BH₃⁷⁺ as a square: a two-sided bound from Temple's inequality, with the next level bounded by Sturmians

An electron moves around these fixed nuclei, with positions (x, y, z) in bohr:
  1: charge 5 at (0.006, 0.006, 0)
  2: charge 1 at (−0.354, 0.006, 0)
  3: charge 1 at (−0.354, −0.354, 0)
  4: charge 1 at (0.006, −0.354, 0)
E is the ground-state energy. In atomic units, without the constant repulsion between the nuclei, H = −∇²/2 + V, where V is the sum over the nuclei of −(charge)/(distance from the nucleus). Write Δ for ∇².
A variational calculation with many Gaussians gives E ≈ −19.916 (computed). It guides the search, but the proof does not rely on it. The task is to bound E from both sides, without a basis set. Proved bounds are rounded outwards at each step, and the window comes from the printed bounds.

Let E₁ be the next level among states that are even in z, as the lowest one is. On these states (H − E)(H − E₁) ≥ 0, as no level lies between. For a trial state with mean ⟨H⟩ < E₁ and variance σ² = ⟨H²⟩ − ⟨H⟩², that gives
  ⟨H⟩ − σ²/(E₁ − ⟨H⟩) ≤ E ≤ ⟨H⟩ (Temple's inequality).
E₁ may be replaced by a proved lower bound that is still above ⟨H⟩, but not by a variational estimate, which is too high. So first bound E₁ from below.

Let T = (k² − ∇²)/2. By the Birman–Schwinger principle, H has as many levels below −k²/2 as −kT⁻¹V has eigenvalues above k. For one nucleus of charge Z, that operator's eigenvalues are Z/n, and its eigenfunctions are the Sturmians of shell n, which are hydrogen-like orbitals that all have the exponent k. Keep the shells n ≤ N on each nucleus, and raise its other eigenvalues to Z/(N + 1). In the inner product ⟨f|T|g⟩, that gives
  −kT⁻¹V ≤ C + F,
where the number C is the sum of Z/(N + 1) over the nuclei, and F is the sum of Z(1/n − 1/(N + 1)) times the projection on each shell that is kept. F has finite rank, so its eigenvalues are those of a small matrix of the Sturmians' overlaps. These are polynomials times exponentials, such as (1 + kR) exp(−kR) for two 1s Sturmians a distance R apart. If C plus F's second largest eigenvalue on these states is at most k, then E₁ ≥ −k²/2. Each step tries one more shell on each group of nuclei, up to N = 3, and keeps the best if it gains enough. Here are the smallest such k, rounded up, as shells are added, where N is listed for the groups of nuclei {1}, {2, 4} and {3}:
  N | size of the matrix | C | k | F's two largest eigenvalues | −k²/2, rounded down
  1, 1, 1 | 4 | 4.000 | 4.6 | 2.890, 0.593 | −10.6
  2, 1, 1 | 7 | 3.167 | 4.47 | 3.742, 1.303 | −10.0
  1, 2, 1 | 10 | 3.667 | 4.45 | 3.186, 0.783 | −10.0 (kept)
  1, 1, 2 | 7 | 3.833 | 4.54 | 3.007, 0.704 | −10.4
  2, 2, 1 | 13 | 2.833 | 4.32 | 4.043, 1.479 | −9.4 (kept)
  1, 3, 1 | 22 | 3.500 | 4.43 | 3.339, 0.922 | −9.9
  1, 2, 2 | 13 | 3.500 | 4.4 | 3.312, 0.895 | −9.7
One more step, not shown, raises the bound by less than 5% of its distance from the computed E, so it is not kept. At k = 4.32, the condition was verified in interval arithmetic, which proves E₁ ≥ −9.4.

Terms that are alike share a coefficient, and are written as sums:
  Σ is over all the nuclei
  Σ_A is over nucleus 1
  Σ_B is over nuclei 2 and 4
  Σ_C is over nucleus 3
  Σ_K is over the pairs (1, 2) and (1, 4), 0.36 apart
  Σ_L is over the pairs (2, 3) and (4, 3), 0.36 apart
  Σ_M is over the pair (1, 3), 0.51 apart
  Σ_N is over the pair (2, 4), 0.51 apart
  Σ_T is over the triples (1, 2, 3) and (1, 4, 3)
  Σ_U is over the triple (1, 2, 4)
Inside a sum, a, b and d are the electron's distances from the first, second and third nucleus. So |∇a| = 1 and Δa = 2/a, and c = ∇a·∇b is the cosine of the angle between the directions to the two nuclei. Also r² = x² + y² + z².

Now take ψ = P, with P a combination of Slater-like functions, so that Hψ = VP − ΔP/2. The variance is the mean square of Hψ/ψ − ⟨H⟩, the deviation of the local energy. The tables of regions show where that is large, but do not steer the search. Each round scans a fixed list of functions, with exponents and constants sized from the variational calculation, skipping any that are nearly combinations of those in use. Of the candidates that do not raise ⟨H⟩ too far, it keeps the one that gives the least σ². The others shown are sampled afterwards, favouring a low σ² or ⟨H⟩ but leaving out near-ties with the one kept. These rounds are only computed, and the last state is then treated rigorously.

Using the computed E, draw an exponent at random near 0.9√(−2E), and round it. Start with equal orbitals on all the nuclei, P = Σ(exp(−5.6a)).
Then ⟨H⟩ ≈ −15.9 and σ² ≈ 200. Temple's correction is about 200/6.5 ≈ 31.

Round 1. The variance comes from these regions:
  region | probability | share of σ² | mean deviation there
  within 0.1 of nucleus 1 | 2% | 6% | −21
  within 0.1 of nucleus 2 or 4 | 5% | 48% | 32
  within 0.1 of nucleus 3 | 2% | 27% | 35
  in between | 86% | 19% | −2
  over 0.5 from every nucleus | 5% | under 0.5% | −2.1
Some of the candidates have these Laplacians:
  f = Σ_K(exp(−4.48a − 1.12b)), Δf = Σ_K((−8.96/a − 2.24/b + 1.2544(17 + 8c)) exp(−4.48a − 1.12b)).
  f = Σ_A(exp(−5.6a)), Δf = Σ_A((31.36 − 11.2/a) exp(−5.6a)).
  f = Σ_C(a² exp(−10a)), Δf = Σ_C((6 − 60a + 100a²) exp(−10a)).
  f = Σ_A(a exp(−5.6a)), Δf = Σ_A((2/a − 22.4 + 31.36a) exp(−5.6a)).
  f = Σ_M(b² exp(−5.6a)), Δf = Σ_M((6 − 11.2b²/a + 31.36b² − 22.4bc) exp(−5.6a)).
With the coefficients that minimize σ² for each of the 90 candidates, the results include:
  function | its coefficient | ⟨H⟩ | σ²
  Σ_K(exp(−4.48a − 1.12b)) | 34 | −19.86 | 5.14
  Σ_A(exp(−5.6a)) | 17 | −19.78 | 9.31
  Σ_C(a² exp(−10a)) | 81 | −14.66 | 111
  Σ_A(a exp(−5.6a)) | 6.3 | −16.78 | 148
  Σ_M(b² exp(−5.6a)) | 38 | −15.81 | 70.7
Keep Σ_K(exp(−4.48a − 1.12b)). Rounded, P = Σ(exp(−5.6a)) + 30 Σ_K(exp(−4.48a − 1.12b)).
Then ⟨H⟩ ≈ −19.86 and σ² ≈ 5.2. Temple's correction is about 5.2/10 ≈ 0.52.

Round 2. The variance comes from these regions:
  region | probability | share of σ² | mean deviation there
  within 0.1 of nucleus 1 | 7% | 78% | −5
  within 0.1 of nucleus 2 or 4 | 2% | 1% | 1.5
  within 0.1 of nucleus 3 | under 0.5% | 1% | −3.4
  in between | 86% | 17% | 0.3
  over 0.5 from every nucleus | 5% | 3% | 1.6
Some of the candidates have these Laplacians:
  f = Σ_B(exp(−10a)), Δf = Σ_B((100 − 20/a) exp(−10a)).
  f = Σ_M((b − a) exp(−5.6b)), Δf = Σ_M((−2/a + 2/b − 11.2(b − a)/b + 11.2(c − 1) + 31.36(b − a)) exp(−5.6b)).
  f = Σ_L(exp(−5.6a)/(1 + b)), Δf = Σ_L((−11.2/(a(1 + b)) + 31.36/(1 + b) − 2/(b(1 + b)²) + 11.2c/(1 + b)² + 2/(1 + b)³) exp(−5.6a)).
  f = Σ_A(exp(−5.6a)/(1 + a)), Δf = Σ_A((−11.2/(a(1 + a)) + 31.36/(1 + a) − 2/(a(1 + a)²) + 11.2/(1 + a)² + 2/(1 + a)³) exp(−5.6a)).
With the coefficients that minimize σ² for each of the 89 candidates, the results include:
  function | its coefficient | ⟨H⟩ | σ²
  Σ_B(exp(−10a)) | −0.30 | −19.858 | 5.06
  Σ_M((b − a) exp(−5.6b)) | −1.4 | −19.862 | 5.06
  Σ_L(exp(−5.6a)/(1 + b)) | −0.99 | −19.863 | 4.79
  Σ_A(exp(−5.6a)/(1 + a)) | 10 | −19.897 | 0.640
Keep Σ_A(exp(−5.6a)/(1 + a)). Rounded, P = Σ(exp(−5.6a)) + 20 Σ_K(exp(−4.48a − 1.12b)) + 10 Σ_A(exp(−5.6a)/(1 + a)).
Then ⟨H⟩ ≈ −19.898 and σ² ≈ 0.64. Temple's correction is about 0.64/10 ≈ 0.064.

Round 3. The variance comes from these regions:
  region | probability | share of σ² | mean deviation there
  within 0.1 of nucleus 1 | 8% | 11% | 0.2
  within 0.1 of nucleus 2 or 4 | 2% | 7% | 0.6
  within 0.1 of nucleus 3 | under 0.5% | 4% | −1.6
  in between | 85% | 67% | −0.1
  over 0.5 from every nucleus | 5% | 11% | 1.2
Some of the candidates have these Laplacians:
  f = Σ_M(ab exp(−7.5a − 7.5b)), Δf = Σ_M((2a/b + 2b/a − 15a(2 + c) − 15b(2 + c) + 2c + 112.5ab(1 + c)) exp(−7.5a − 7.5b)).
  f = exp(−10√(0.05 + r²)), Δf = (100r²/(0.05 + r²) + 10r²/((0.05 + r²)√(0.05 + r²)) − 30/√(0.05 + r²)) exp(−10√(0.05 + r²)).
  f = Σ_K(exp(−5.6a − 2.8b)), Δf = Σ_K((−11.2/a − 5.6/b + 7.84(5 + 4c)) exp(−5.6a − 2.8b)).
  f = Σ_M(exp(−2.8a − 2.8b)), Δf = Σ_M((−5.6/a − 5.6/b + 15.68(1 + c)) exp(−2.8a − 2.8b)).
  f = Σ_N((a + b)² exp(−2.8a − 2.8b)), Δf = Σ_N((4(a + b)/a − 5.6(a + b)²/a + 4(a + b)/b − 5.6(a + b)²/b + 4(1 + c) − 22.4(1 + c)(a + b) + 15.68(1 + c)(a + b)²) exp(−2.8a − 2.8b)).
With the coefficients that minimize σ² for each of the 88 candidates, the results include:
  function | its coefficient | ⟨H⟩ | σ²
  Σ_M(ab exp(−7.5a − 7.5b)) | 370 | −19.908 | 0.388
  Σ_T(exp(−1.9a − 1.9b − 1.9d)) | 8.1 | −19.907 | 0.288
  exp(−10√(0.05 + r²)) | 2.2 | −19.897 | 0.633
  Σ_K(exp(−5.6a − 2.8b)) | −1.9 | −19.893 | 0.589
  Σ_M(exp(−2.8a − 2.8b)) | 5.2 | −19.905 | 0.426
  Σ_N((a + b)² exp(−2.8a − 2.8b)) | −1.5 | −19.900 | 0.605
Keep Σ_T(exp(−1.9a − 1.9b − 1.9d)). Rounded, P = Σ(exp(−5.6a)) + 37 Σ_K(exp(−4.48a − 1.12b)) + 25 Σ_A(exp(−5.6a)/(1 + a)) + 8 Σ_T(exp(−1.9a − 1.9b − 1.9d)).
Then ⟨H⟩ ≈ −19.907 and σ² ≈ 0.29. Temple's correction is about 0.29/11 ≈ 0.026.

Round 4. The variance comes from these regions:
  region | probability | share of σ² | mean deviation there
  within 0.1 of nucleus 1 | 8% | 23% | −0.1
  within 0.1 of nucleus 2 or 4 | 2% | 1% | −0.18
  within 0.1 of nucleus 3 | under 0.5% | 1% | 0.4
  in between | 85% | 54% | −0.05
  over 0.5 from every nucleus | 5% | 21% | 1.1
Some of the candidates have these Laplacians:
  f = Σ_N((a² − b²) exp(−15a) + (b² − a²) exp(−15b)), Δf = Σ_N((−90a + 30b²/a + 225a² − 225b² + 60bc) exp(−15a) + (30a²/b − 90b − 225a² + 60ac + 225b²) exp(−15b)).
  f = Σ_M((a + b) exp(−2.8a − 2.8b)), Δf = Σ_M((2/a − 5.6(a + b)/a + 2/b − 5.6(a + b)/b − 11.2(1 + c) + 15.68(1 + c)(a + b)) exp(−2.8a − 2.8b)).
  f = Σ_B(a exp(−10a)), Δf = Σ_B((2/a − 40 + 100a) exp(−10a)).
  f = r² exp(−5.6√(0.2 + r²)), Δf = (6 + 31.36r⁴/(0.2 + r²) + 5.6r⁴/((0.2 + r²)√(0.2 + r²)) − 39.2r²/√(0.2 + r²)) exp(−5.6√(0.2 + r²)).
With the coefficients that minimize σ² for each of the 87 candidates, the results include:
  function | its coefficient | ⟨H⟩ | σ²
  Σ_N((a² − b²) exp(−15a) + (b² − a²) exp(−15b)) | −0.71 | −19.9074 | 0.283
  Σ_M((a + b) exp(−2.8a − 2.8b)) | −4.3 | −19.9103 | 0.265
  Σ_B(a exp(−10a)) | no gain (meaning under about 1%)
  r² exp(−5.6√(0.2 + r²)) | −39 | −19.9141 | 0.180
  Σ_U(abd exp(−1.9a − 1.9b − 1.9d)) | −33 | −19.9134 | 0.194
Keep r² exp(−5.6√(0.2 + r²)). Rounded, P = Σ(exp(−5.6a)) + 38 Σ_K(exp(−4.48a − 1.12b)) + 25 Σ_A(exp(−5.6a)/(1 + a)) + 8.6 Σ_T(exp(−1.9a − 1.9b − 1.9d)) − 40r² exp(−5.6√(0.2 + r²)).
Then ⟨H⟩ ≈ −19.914 and σ² ≈ 0.18. Temple's correction is about 0.18/11 ≈ 0.016.

Round 5. The variance comes from these regions:
  region | probability | share of σ² | mean deviation there
  within 0.1 of nucleus 1 | 8% | 32% | −0.1
  within 0.1 of nucleus 2 or 4 | 2% | 1% | 0.05
  within 0.1 of nucleus 3 | under 0.5% | 3% | 0.8
  in between | 86% | 61% | 0.01
  over 0.5 from every nucleus | 4% | 3% | −0.01
Some of the candidates have these Laplacians:
  f = exp(−5.6√(0.05 + r²)), Δf = (31.36r²/(0.05 + r²) + 5.6r²/((0.05 + r²)√(0.05 + r²)) − 16.8/√(0.05 + r²)) exp(−5.6√(0.05 + r²)).
  f = Σ_M((a − b) exp(−5.6a)), Δf = Σ_M((2/a − 11.2(a − b)/a − 2/b + 11.2(c − 1) + 31.36(a − b)) exp(−5.6a)).
  f = Σ_B(a exp(−5.6a)), Δf = Σ_B((2/a − 22.4 + 31.36a) exp(−5.6a)).
With the coefficients that minimize σ² for each of the 86 candidates, the results include:
  function | its coefficient | ⟨H⟩ | σ²
  Σ_B(exp(−10a)) | 0.14 | −19.9141 | 0.178
  Σ_M((b − a) exp(−5.6b)) | 0.51 | −19.9140 | 0.171
  exp(−5.6√(0.05 + r²)) | 9.4 | −19.9150 | 0.108
  Σ_M((a − b) exp(−5.6a)) | −21 | −19.9148 | 0.0924
  Σ_U(abd exp(−1.9a − 1.9b − 1.9d)) | no gain
  Σ_B(a exp(−5.6a)) | no gain
Keep Σ_M((a − b) exp(−5.6a)). Rounded, P = Σ(exp(−5.6a)) + 63 Σ_K(exp(−4.48a − 1.12b)) + 27 Σ_A(exp(−5.6a)/(1 + a)) + 18 Σ_T(exp(−1.9a − 1.9b − 1.9d)) − 70r² exp(−5.6√(0.2 + r²)) − 21 Σ_M((a − b) exp(−5.6a)).
Then ⟨H⟩ ≈ −19.9148 and σ² ≈ 0.093. Temple's correction is about 0.093/11 ≈ 0.0085.
One more round finds a smaller σ², but it is below the search's preset floor on σ², so that state is not kept, and the search stops.

For the last state kept, integration with interval arithmetic on boxes, with separate bounds at the nuclei and far away, gives −19.91551 ≤ ⟨H⟩ ≤ −19.91404 and σ² ≤ 0.0938. Temple's correction is at most 0.0938/10.5 ≤ 0.00894, which proves −19.92445 ≤ E ≤ −19.91404, a window of 0.010.